Zero-point energy of ²⁷Al³⁵Cl⁺ from local energies

The ²Σ⁺ state of ²⁷Al³⁵Cl⁺, not rotating and with electron spin ignored, is modelled in cm⁻¹ on the whole line by

H = −3.199 d²/dx² + V, V = 28120y² + 1200y³ + 600y⁴, y = 1 − e⁻ˣ < 1.

Here x = 1.7(r − 2.03) for a bond length r in Å, and the reduced mass 15.23 u gives the kinetic coefficient K = 3.199. V was fitted to CCSD(T)/def2-TZVPP energies from 1.82 to 2.39 Å (rms error 20 cm⁻¹ about its unrounded minimum) and made to keep a single well outside that range; the rounded numbers define H.

Enclose the lowest eigenvalue E₀, and test the spectroscopic formulas for ²⁷Al³⁵Cl⁺ against it. All claims are about this model, not about experiment.

Bounds, including any figure marked "at least", are rounded outwards (lower ones down, upper ones up). Slacks and percentages come from the printed numbers.

Expanding, V = 28120(x² − 0.9573x³ + 0.5407x⁴ + …). Perturbation theory then gives levels Y₀₀ + ωₑ(v + ½) − ωₑxₑ(v + ½)², with ωₑ = 2√(3.199·28120) = 599.852915, ωₑxₑ = 2.902765 and Dunham's constant Y₀₀ = 0.007258.

A Morse curve D(y − η)² has levels (2v + 1)√(KD)(1 − η) − K(v + ½)². With D = 27532 and η = −0.00022, V minus that curve is about −0.001333 − 12.11y + 588y² + 1200y³ + 600y⁴, which is at least −0.063 (lowest at y = 0.010). So

E₀ ≥ √(3.199·27532)·1.00022 − 3.199/4 − 0.063 ≥ 295.97.

For A = d/dx + W(y), H = K A†A + U with U = V − KW² + K(1 − y)dW/dy, so E₀ ≥ min U. A linear W repeats the Morse comparison. A term wy² in W would cancel the 1200y³ at w ≈ 2.00, and keeps U bounded below for |w| < √(600/3.199) = 13.7. Take

W = −0.47867 + 93.756y + 2y²,
U ≈ 299.1925 + 0.001181y − 6.481y² + 0.2982y³ + 587.2y⁴.

U has minima 299.1744 at y = −0.075 and 299.1748 at y = 0.074, so E₀ ≥ 299.174. That removes 99% of the Morse bound's slack. It is still 0.034 under the best upper bound below, 299.2078828. In an uncertified grid solution the discarded K⟨A†A⟩ accounts for 1.0×10⁻⁵ cm⁻¹, and the rest is the mean of U above the bound.

From above, take φ = exp(−93.33x − 93.8e⁻ˣ). Integrating by parts, 187.6⟨yⁿ⁺¹⟩ = (0.94 − n)⟨yⁿ⟩ + n⟨yⁿ⁻¹⟩, so ⟨y⟩ = 0.005011, ⟨y²⟩ = 0.00532888785, ⟨y³⟩ = 2.3309×10⁻⁵ and ⟨y⁴⟩ = 8.4961×10⁻⁵. The kinetic energy is 3.199·93.33/2, and

E₀ ≤ ⟨H⟩ ≈ 149.281335 + 149.848326 + 0.027970 + 0.050976, at most 299.20861.

The local energy Hφ/φ ≈ 299.36 − 18y − 26.21y² + 1200y³ + 600y⁴ has variance σ² = 1.3076. Also V ≥ 27500y², which puts E₁ above 882.6. Temple's inequality, E₀ ≥ ⟨H⟩ − σ²/(E₁ − ⟨H⟩), then lowers ⟨H⟩ by 1.3076/(882.6 − 299.20861) ≈ 0.002241, to E₀ ≥ 299.20636.

Now multiply φ by a polynomial F(y). Any positive ψ gives Barta's bound E₀ ≥ min Hψ/ψ, which is the factorization with W = −ψ′/ψ; a linear program chooses F for it. Temple's bound uses the F of lowest energy (Ritz's). Each slack is the distance below 299.2078828, relative to the anharmonic shift |E₀ − ωₑ/2| = 0.719.

degree ≤ | Barta | slack | Temple | slack | Ritz (upper) | time
0 | −745.45 | 145000% | 299.20636 | 0.21% | 299.20861 | 300 ms
2 | 297.08 | 296% | 299.2064 | 0.21% | 299.20857 | 400 ms
4 | 299.108 | 14% | 299.2078806 | 0.00031% | 299.2078833 | 400 ms
6 | 299.2040 | 0.54% | 299.2078827 | 1.4×10⁻⁵% | 299.2078828 | 600 ms
8 | 299.207800 | 0.012% | 299.2078827 | 1.4×10⁻⁵% | 299.2078828 | 2.4 s

Barta's certificate for degree ≤ 6 is F = 1 + 0.0087906y + 0.02454y² − 0.6478y³ − 0.741y⁴ − 0.497y⁵ + 0.853y⁶. Its local energy dips to 299.20413 at y = −0.146, 299.20401 at y = −0.014 and 299.20400 at y = 0.109, while φ has an rms width of 0.073 in y. Sturm's theorem shows that neither F nor (H − 299.204)(Fφ)/φ has a root with y ≤ 1.

Barta's bound passes Temple's for φ alone at degree 8. For ²⁷Al³⁵Cl⁺ the best enclosure is 299.2078827 ≤ E₀ ≤ 299.2078828 cm⁻¹. Hence ωₑ/2 = 299.926 is too high by at least 0.71, ωₑ/2 − ωₑxₑ/4 = 299.20077 is too low by at least 0.0071 and ωₑ/2 − ωₑxₑ/4 + Y₀₀ = 299.208024 is too high by at least 0.00014.

Gaps and ratios use the printed bounds unless stated. Intermediate decimals and uncertified values are each rounded from full precision. The final lower bound is the table's at degree 6, and the worked certificates are lower rungs.